Zero-point energy of FCdCl with the exact kinetic energy

In FCdCl, let ρ₁ and ρ₂ be the vectors from the central Cd to F and Cl, in units of 1.937 and 2.27 Å, and θ the angle between them. Put uᵢ = 1/|ρᵢ|, zᵢ = 1 − uᵢ and d = cos θ + 1. With the commonest isotopes and the centre of mass removed, in cm⁻¹,

H = −0.2365∇₁² − 0.09355∇₂² − (0.1986∇₁ + 0.1695∇₂)² + V₁ + V₂ + (0.2365u₁² + 0.09355u₂²)(40400d + 1800d²) + W,
V₁ = 307000z₁² − 412000z₁³ + 20000000z₁⁶,
V₂ = 288000z₂² − 415000z₂³ + 20000000z₂⁶,
W = −12000z₁z₂.

The potential was fitted to B3LYP/def2-TZVPP gradients near equilibrium, except for the sixth powers, which were added to keep each Vᵢ above most of its quadratic term. The rounded numbers define H. Bound the lowest of its levels E₀ ≤ E₁ ≤ … with zero angular momentum. All claims are about this model, not about experiment.

Bounds, including any figure marked "at least", are rounded outwards (lower ones down, upper ones up), and the coefficients of inequalities in the safe direction. Gaps and percentages come from the printed bounds.

Three steps lead to a solvable operator below H. The term with the sum of gradients is the central Cd atom's kinetic energy, which is nonnegative and is dropped. By Sturm's theorem V₁ ≥ 253000z₁² and V₂ ≥ 234000z₂². And completing squares, −12000z₁z₂ ≥ −4850z₁² − 7430z₂².

At zero angular momentum ψ depends only on the lengths ρᵢ and on c = cos θ, and on ρ₁ρ₂ψ each −∇ᵢ² acts as −∂²/∂ρᵢ² + uᵢ²L², with L² = −∂_c(1 − c²)∂_c. What is left therefore separates, since both bonds see the same angular operator L² + 40400d + 1800d². Its lowest levels λ are at least 283.79, 851.56 and 1418.6, as found in Legendre polynomials with the potential among high degrees replaced by its minimum.

Each bond is then a Kratzer problem k(−∂²/∂ρ² + λu²) + Dz², with levels D(1 − g/n²) for g = D/k and n = v + ½ + √(g + λ + ¼), v = 0, 1, …. For Cd–F, k = 0.2365 and D = 253000 − 4850 = 248150, so g ≈ 1049260 and the lowest has n − √g ≈ 0.638637 and an energy of at least 309.13. For Cd–Cl, k = 0.09355 and D = 234000 − 7430 = 226570, so g ≈ 2421910 and the lowest has n − √g ≈ 0.591255 and an energy of at least 172.06. Adding the two bonds' energies at the same λ, for quanta (v₁, v₂, angular), gives E₀ ≥ 481.19 from (0, 0, 0), E₁ ≥ 668.16 from (0, 0, 1), E₂ ≥ 771.75 from (0, 1, 0) and E₃ ≥ 854.73 from (0, 0, 2) (200 ms).

That bound on E₀ is 105.9 under the best upper bound below, or 18% of E₀. In the best trial state below (uncertified), the central atom's kinetic energy accounts for 55.8 of it, the lowered stretching curves for 41.8 and the cross terms for 5.1; the other 3.2 is gained by relaxing the state.

Now take ρ₁^1056.3 exp(−1055ρ₁) ρ₂^1536.2 exp(−1535ρ₂) (1 − cos θ)^240 times a polynomial in ρ₁, ρ₂ and cos θ. All integrals are rational multiples of its norm (3.1 s). The Ritz energy ε is an upper bound, and with E₁ ≥ 668.16 and the variance σ², Temple's lower bound is ε − σ²/(668.16 − ε), provided that the denominator is positive.

degree | functions | ε | σ² | Temple's bound | gap/E₀
0 | 1 | 588.7 | 1589 | 568.6 | 3.4%
2 | 10 | 587.2 | 151.0 | 585.2 | 0.34%
4 | 35 | 587.060 | 2.481 | 587.029 | 0.0053%
6 | 84 | 587.05874 | 0.02074 | 587.05848 | 4.4×10⁻⁵%
8 | 165 | 587.058732 | 0.0001139 | 587.058729 | 5.1×10⁻⁷%

So 587.058729 ≤ E₀ ≤ 587.058732 for FCdCl. The harmonic frequencies of this H are 591.05, 363.31, 111.42 and 111.42, and half their sum, 588.6, is too high by at least 1.5. The best state has ⟨z₁⟩ = 0.00218, ⟨z₂⟩ = 0.00151 and ⟨d⟩ = 0.0042, uncertified.

Gaps and ratios use the printed bounds unless stated. Intermediate decimals and uncertified values are each rounded from full precision. The final lower bound is the row of degree 8.